Moment hierarchy for the spin-1 Heisenberg model on a modulated hyperoctagon lattice, J = (1, 0.3)

Spins 1 sit on an infinite hyperoctagon lattice with a periodic pattern of couplings. Its 3D cell has four sites (A, B1 to B3), and B2(0,0,1) is B2 shifted by (0,0,1) cells. Each cell's six bonds form two symmetry classes:
class 1, J₁ = 1: A–B1, A–B2, A–B3 (making three-arm stars)
class 2, J₂ = 0.3: B1–B2(0,0,1), B1–B3(0,−1,0), B2–B3(−1,−1,−1) (making chains)
H = Σ J Sᵢ·Sⱼ counts each bond once, with ħ = 1. Bound the ground-state energy per site, e.

Bounds and proved ranges are rounded outwards (lower ends down, upper ends up), and a tiny safety margin can shift even round values. Gaps and percentages come from the printed numbers.

Let c₁, c₂ be the means of ⟨S·S⟩ over each class. Then e = 0.75 c₁ + 0.225 c₂. Squares give a first bound. Their four-spin terms cancel by S×S = iS, and an unbonded pair is given its extreme S·S.
Let S be A's spin, and L₁ the sum over B1, B2, B3. For U = −4S − L₁ + iS×L₁ and V = 4 + S·L₁,
  0 ≤ U†·U + V² = 48 + 21S·L₁ + 3L₁².
On average S·L₁ = 3c₁ and L₁² ≤ 12, so 63c₁ ≥ −84.
Let S be B1's spin, and L₁ the spin of A and L₂ the sum over B2(0,0,1), B3(0,−1,0). For U = −4S − L₁ − L₂ + iS×(L₁ + L₂) and V = 4 + S·(L₁ + L₂),
  0 ≤ U†·U + V² = 48 + 21S·L₁ + 21S·L₂ + 3L₁² + 6L₁·L₂ + 3L₂².
On average S·L₁ = c₁, S·L₂ = 2c₂, L₁² = 2, L₁·L₂ ≤ 2 and L₂² ≤ 6, so 21c₁ + 42c₂ ≥ −84.
Multiplying by 0.01012 and 0.005357 and adding gives e ≥ −1.30007 + R, with the remainder R = −0.00006 c₁ + 0.000006 c₂ (rounded away from zero). Since c₁ ≤ 1 and c₂ ≥ −2, R ≥ −0.00008. So e ≥ −1.3002.

Any state bounds e from above. These repeat a unit along the given cell vectors, perhaps with commuting or disjoint gates on top, so that interval arithmetic can evaluate them on the infinite lattice.
optimized unit | repeated by | e ≤
eight unentangled spins | (1,1,0) (1,0,1) (0,1,1) | −0.975 + 10⁻⁶
eight spins with 12 commuting gates exp(−iθSᶻSᶻ), one a bond, in local axes | (1,1,0) (1,0,1) (0,1,1) | −1.1775
two 8-site clusters | (1,1,2) (1,−1,0) (0,1,−1) | −1.1898
two 8-site clusters joined by four 3-site gates | (1,2,1) (1,0,1) (1,0,−1) | −1.2084

The matrix ⟨P†Q⟩ over any list of operators is positive semidefinite in every state. A ground state averaged over symmetries keeps its energy, so entries can be equated under translations and 6 point operations, and many vanish or coincide by spin symmetries and time reversal. Optimizing over the remaining entries, or moments, is a semidefinite program, whose dual certificate is verified in interval arithmetic. Lists are centred on A and B1, with 1 included, and reach is the sum of an operator's sites' distances from the centre, in bonds. For example, with A, B1, B2 as sites 0 to 2, the matrix's real part, summed over components, includes
P \ Q | S₀ | S₁ | S₂ | iS₀×S₁ | iS₀×S₂
S₀ | 2 | c₁ | c₁ | −c₁ | −c₁
S₁ | c₁ | 2 | ⟨S₁·S₂⟩ | c₁ | 0
S₂ | c₁ | ⟨S₁·S₂⟩ | 2 | 0 | c₁
iS₀×S₁ | −c₁ | c₁ | 0 | 4 − c₁ − ⟨(S₀·S₁)²⟩ | 2⟨S₁·S₂⟩ − Re⟨(S₀·S₁)(S₀·S₂)⟩
iS₀×S₂ | −c₁ | 0 | c₁ | 2⟨S₁·S₂⟩ − Re⟨(S₀·S₁)(S₀·S₂)⟩ | 4 − c₁ − ⟨(S₀·S₂)²⟩

rung | operators added (how many at each centre) | moments | e ≥ | relative gap to −1.2084 | uncertified c₁, c₂ | seconds
1 | Sᵢ to reach 1 (4+4) | 5 | −1.9501 | 61% | −2.00, −2.00 | <0.1
2 | Sᵢ to reach 5 (81+81) | 209 | −1.9501 | 61% | −2.00, −2.00 | 0.1
3 | Sᵢ·Sⱼ on bonds to reach 5 (21+21) | 280 | −1.9501 | 61% | −2.00, −2.00 | 0.1
4 | Sᵢ×Sⱼ on bonds to reach 5 (21+21) | 412 | −1.2667 | 4.8% | −1.36, −1.10 | 0.3
5 | rank-2 SᵢSⱼ on bonds to reach 5 (21+21) | 412 | −1.2667 | 4.8% | −1.36, −1.10 | 0.3
6 | products of spins two steps apart to reach 2 (27+27) | 635 | −1.2431 | 2.9% | −1.31, −1.15 | 0.5
7 | three-spin products to reach 3 (36+36) | 1326 | −1.2376 | 2.4% | −1.31, −1.12 | 2
8 | Sᵢ to reach 7 (198+198); Sᵢ×Sⱼ on bonds to reach 9 (93+93); products of spins two steps apart to reach 4 (72+72); three-spin products to reach 5 (48+48) | 4368 | −1.2334 | 2.1% | −1.31, −1.11 | 49
Rank 2 is the symmetric traceless part of the tensor product, and pairs two steps apart get all three products. Three-spin products live on connected triples, as Sᵢ(Sⱼ·Sₖ) and Sᵢ·(Sⱼ×Sₖ). The levels of a three-arm star require 3c₁ ≥ −4, but rungs 1, 2, 3, 4 and 5 have −6.00, −6.00, −6.00, −4.08 and −4.08. Rung 6 has −3.93.

Starting from rung 7's −1.2376, each group of operators is either dropped or extended by one shell, and the extensions' gains were used to choose rung 8:
operators | e ≥ if dropped | next reach (how many) | moments | e ≥ if extended
Sᵢ | −1.2728 | 6 (129+129) | 1850 | −1.2367
Sᵢ·Sⱼ on bonds | −1.2424 | 7 (45+45) | 1502 | −1.2376
Sᵢ×Sⱼ on bonds | −1.3063 | 7 (45+45) | 1678 | −1.2359
rank-2 SᵢSⱼ on bonds | −1.2376 | 7 (45+45) | 1854 | −1.2376
products of spins two steps apart | −1.2432 | 4 (72+72) | 1815 | −1.2366
three-spin products | −1.2431 | 5 (48+48) | 1582 | −1.2370
Dropping Sᵢ×Sⱼ on bonds costs most, 0.0687 or 235% of that rung's gap. Of the extensions that were run, that of Sᵢ×Sⱼ on bonds gains most, 0.0017 or 5.8% of that rung's gap.

Rung 8 raises the −1.3002 worked out above to −1.2334, with a separate certificate that isn't printed. So −1.2334 ≤ e ≤ −1.2084, which is 0.2334 to 0.2584 below the unentangled state's −0.975. Quantum Monte Carlo on 864 sites at temperature 1/20 gives an uncertified −1.2176 ± 0.0002, 63% of the way from the lower bound to the upper. Minimizing and maximizing a mean under rung 7 and e ≤ −1.2084 bounds it too.
symmetry-averaged mean | rung 8, uncertified | best trial state | proved range
c₁ | −1.313 | −1.307 | −1.334 to −1.236
c₂ | −1.106 | −1.013 | −1.249 to −0.926
S·S on A–B1(0,1,0) (2 steps) | 0.759 | not run | 0.546 to 0.916
S·S on A–B1(1,1,0) (3 steps) | −0.668 | not run | −0.954 to −0.164
S·S on A–A(0,1,0) (3 steps) | −0.590 | not run | −0.924 to −0.193
S·S on A–B1(1,0,0) (4 steps) | 0.661 | not run | −0.277 to 0.972
S·S on A–B2(0,1,0) (4 steps) | 0.689 | not run | not run

At other values of J₂, rung 7 and a state with commuting gates, its repeating unit and angles chosen afresh for each row, give these bounds, beside the rung's uncertified means:
J₂ | e ≥ | e ≤ | relative gap | c₁ | c₂ | S·S on A–B1(0,1,0)
−0.3 | −1.1884 | −1.1575 | 2.7% | −1.32 | 0.87 | −0.75
−0.1 | −1.0608 | −1.0251 | 3.5% | −1.33 | 0.83 | −0.66
0.1 | −1.0747 | −1.0278 | 4.6% | −1.33 | −1.04 | 0.74
0.5 | −1.4100 | −1.3391 | 5.3% | −1.29 | −1.17 | 0.79
0.7 | −1.5882 | −1.5079 | 5.3% | −1.27 | −1.20 | 0.81
1.1 | −1.9573 | −1.8585 | 5.3% | −1.23 | −1.25 | 0.83